Magnetization curves of an Ising model on the pyrochlore lattice, with J₁, J₂ and J₃

The infinite pyrochlore lattice has sites (0,0,0), (1,1,0), (1,0,1), (0,1,1), repeated with periods (2,2,0), (2,0,2) and (0,2,2), with metric R² = x² + y² + z². Each site has a spin σ = ±1, and H = Σ J σᵢσⱼ, counting each pair once, with couplings labelled by symmetry class.

class | R² | example | pairs per site
1 | 2 | (0,0,0) to (1,1,0) | 3
2 | 6 | (0,0,0) to (2,−1,1) | 6
3 | 8 | (0,0,0) to (−2,2,0), no site at its midpoint | 3

Bound the least energy per site E₀ at each magnetization M from 0 to 1/3, for (J₁, J₂, J₃) = (3, 1, 3) and (−5, 1, 1).

With spatial averages M = ⟨σ⟩ and C = ⟨σᵢσⱼ⟩, the energy per site is E = 3J₁C₁ + 6J₂C₂ + 3J₃C₃. An inequality that holds in every state of a small cluster can be averaged over all the cluster's symmetry images. That makes it a linear constraint on these moments in any configuration, periodic or not. Below, a, b, c, … are the values on a cluster's sites, in order, and brackets give the classes of their pairs. Coexisting domains of two structures attain the chord between their points (M, E). Kanamori's method proves a chord to be E₀ by writing E minus the chord as a sum of nonnegative terms.

For (3, 1, 3), E = 9C₁ + 6C₂ + 9C₃. A search of periodic cells suggests these structures, with moments (M, C₁, C₂, C₃):
I: σ = −1 only at (0,0,0), (2,2,0), (1,5,0), (0,1,1), (3,2,1), (1,4,1), (1,3,2), (0,3,3), with periods (2,0,2), (2,4,−2), (−2,4,2) (16-site cell); (0, −1/3, 0, −1/3); E = −6
II: σ = −1 only at (0,0,0), (2,2,0), (3,3,0), (1,0,1), (4,1,1), (3,1,2), (0,2,2), (2,1,3), (1,0,5), (0,1,5), with periods (4,2,−2), (4,−2,2), (2,4,2) (24-site cell); (1/6, −2/9, 1/18, −1/3); E = −14/3
III: σ = −1 only at (0,0,0), (−3,1,0), (5,1,0), (2,2,0), (0,−3,1), (0,1,1), (1,4,1), (0,5,1), (3,1,2), (1,2,3), (0,0,4), (1,0,5), with periods (2,2,4), (−2,4,2), (4,4,−4) (36-site cell); (1/3, −1/9, 2/9, −1/3); E = −8/3

On the equilateral triangle a (0,0,0), b (−2,2,0), c (−2,0,2) [all pairs in class 3], ⟨(a+b+c)²⟩ = 3 + 6C₃ ≥ 1, as the sum is odd, so L₁ = 1 + 3C₃ ≥ 0.
On the regular tetrahedron a (0,0,0), b (1,1,0), c (1,0,1), d (0,1,1) [all pairs in class 1], ⟨(a+b+c+d−1)²⟩ = 5 − 8M + 12C₁ ≥ 1, so L₂ = 1 − 2M + 3C₁ ≥ 0.
On a (1,1,0), b (2,2,0), c (1,0,1), d (0,1,1), e (2,0,2), f (0,2,2) [ab, ac, ad, cd, ce, df in class 1; ae, af, bc, bd, cf, de in 2; be, bf, ef in 3], ⟨(a+b+c+d+e+f−1)²⟩ = 7 − 12M + 12C₁ + 12C₂ + 6C₃ ≥ 1, so L₃ = 1 − 2M + 2C₁ + 2C₂ + C₃ ≥ 0.
Chord I–II is exact, as E − (8M − 6) = 2L₁ + L₂ + 3L₃ ≥ 0.
On the tetrahedron a (0,0,0), b (−2,2,0), c (0,1,1), d (−2,0,2) [ac in 1; bc, cd in 2; ab, ad, bd in 3], ⟨(a+b+c+d−1)²⟩ = 5 − 8M + 2C₁ + 4C₂ + 6C₃ ≥ 1, so L₄ = 2 − 4M + C₁ + 2C₂ + 3C₃ ≥ 0.
Chord II–III is not proved: E − (12M − 7) = L₁ + (3/2)L₂ + (3/2)L₃ + (3/2)L₄ ≥ 0 falls 1/3 short, at moments (1/4, −1/6, 1/12, −1/3) for which no structure was found.

So in a field, with energy E − hM, M = 0 for 0 < h < 8. This leaves out the structures next to an unproved chord. A linear program at fixed M also bounds E₀, starting from the range that the one-site moment leaves each term alone (Fréchet's inequalities). The table gives its bound at the M of I, II and III as larger clusters are admitted, and the worst gap there, relative to the 6 by which I beats a random arrangement with the same M, which has E = 0.

M | 0 | 1/6 | 1/3 | gap
each term alone (Fréchet) | −24 | −16 | −8 | 300%
plus L on ≤ 3 sites | −18 | −13 | −8 | 200%
plus L on ≤ 4 sites | −8 | −16/3 | −8/3 | 33%
plus L on ≤ 6 sites | −6 | −14/3 | −8/3 | 0

For (−5, 1, 1), E = −15C₁ + 6C₂ + 3C₃. The candidates are:
IV: σ = −1 only at (0,0,0), (1,1,0), (1,5,0), (1,0,1), (0,1,1), (0,2,2), (1,2,3), (0,3,3), with periods (2,0,2), (2,4,−2), (−2,4,2) (16-site cell); (0, 1/2, 0, −1/3); E = −17/2
V: σ = −1 only where 9x + 7y + z ≡ 0, 2, 6, 8, 16 mod 24 (24-site cell); (1/12, 1/2, 0, −1/3); E = −17/2
VI: σ = −1 only at (0,−1,−1), (−1,0,−1), (−1,−1,0), (−4,0,0), (0,0,0), (1,1,0), (1,0,1), (0,1,1), (0,0,4), (1,1,4), (3,3,4), (1,0,5), (0,1,5), (0,3,7), with periods (2,4,−2), (−2,4,2), (6,0,6) (48-site cell); (5/12, 1/2, 0, −1/6); E = −8

On (−1,−1,0), (0,0,0), (1,0,1) [ab, bc in 1; ac in 2], (a−b+c)² ≥ 1 gives L₅ = 1 − 2C₁ + C₂ ≥ 0.
On a (0,0,0), b (−3,1,0), c (−2,2,0), d (0,1,1), e (−2,0,2) [ad, bc in 1; be, cd, de in 2; ac, ae, ce in 3; ab, bd in a further class 4, with R² = 10], ⟨(a−b+c−d+e)²⟩ = 5 − 4C₁ − 6C₂ + 6C₃ ≥ 1, so L₆ = 2 − 2C₁ − 3C₂ + 3C₃ ≥ 0.
Chord IV–V is exact, as E + 17/2 = (5/8)L₁ + (57/8)L₅ + (3/8)L₆ ≥ 0.
On a (3,0,−1), b (2,1,−1), c (3,−1,0), d (4,0,0), e (1,1,0), f (2,2,0), g (2,−1,1), k (1,0,1), l (0,1,1), m (4,1,1), o (3,2,1), p (2,3,1), r (2,0,2), s (3,1,2), t (0,2,2), u (1,3,2), v (2,1,3), w (1,2,3), add these lines, whose means follow the arrows:
  −2(a + c + d + e + f + k + o + r + s + t + u + w) → −24M
  −(be + bf + el + fp + gk + gr + kl + mo + ms + op + rv + sv) − 2(ef + ek + fo + kr + os + rs) − 4(ab + cg + dm + lt + pu + vw) → −48C₁
  −(ag + am + bc + bd + cm + dg + lu + lw + pt + pw + tv + uv) − 2(bk + bo + eg + ep + fl + fm + gs + kv + lr + mr + ov + ps) → −36C₂
  3(ak + ao + bg + bm + ce + cs + df + dr + eu + ft + gm + kw + lp + lv + ow + pv + rt + su) + 2(es + fr + ko) → 60C₃
Over 2¹⁸ states the least sum is −48, so L₇ = 4 − 2M − 4C₁ − 3C₂ + 5C₃ ≥ 0.
On a (2,1,−1), b (1,2,−1), c (0,0,0), d (1,1,0), e (2,2,0), f (3,3,0), g (2,−1,1), k (1,0,1), l (0,1,1), m (4,1,1), o (3,2,1), p (2,3,1), r (1,−1,2), s (2,0,2), t (3,1,2), u (4,2,2), v (3,0,3), w (2,1,3), add:
  −2(b + c + f + r + u + v) − 6(a + g + l + m + p + w) → −48M
  −3(ad + ae + dl + ep + gk + gs + kl + mo + mt + op + sw + tw) − 4(bd + be + cd + ck + ef + fo + kr + ou + rs + sv + tu + tv) − 7(de + dk + eo + ks + ot + st) → −126C₁
  3(ac + af + ak + ao + bc + bf + bl + bp + cg + cr + dg + dp + el + em + fm + fu + gt + gv + kw + lr + ls + ms + mv + ow + pt + pu + rv + rw + uv + uw) − (do + ds + ek + et + kt + os) → 84C₂
  6(ag + am + gm + lp + lw + pw) + 2(dt + es + ko) → 42C₃
  bk + bo + ce + cs + df + dr + eu + ft + kv + ov + rt + su − 2(al + ap + gl + gw + mp + mw) → 0, in a further class 3′, with R² = 8
  bs + bt + co + ct + du + dv + er + ev + fk + fs + ku + or − (ar + au + bg + bm + cp + cw + fl + fw + gu + lv + mr + pv) → 0, in a further class 5, with R² = 14
Over 2¹⁸ states the least sum is −92, so L₈ = 46 − 24M − 63C₁ + 42C₂ + 21C₃ ≥ 0.
Chord V–VI is not proved: E − ((3/2)M − 833/94) = (31/188)L₁ + (1083/188)L₅ + (69/188)L₇ + (3/94)L₈ ≥ 0 falls 89/376 short, at moments (41/141, 67/141, −7/141, −1/3) for which no structure was found.
At M = 0 the linear program's bound, with Fréchet's inequalities always kept, drops from −17/2 to −692/77 without L₁, −88/7 without L₅ and −43/5 without L₆. No other single L matters there.

The searches whose results were kept took 3 s.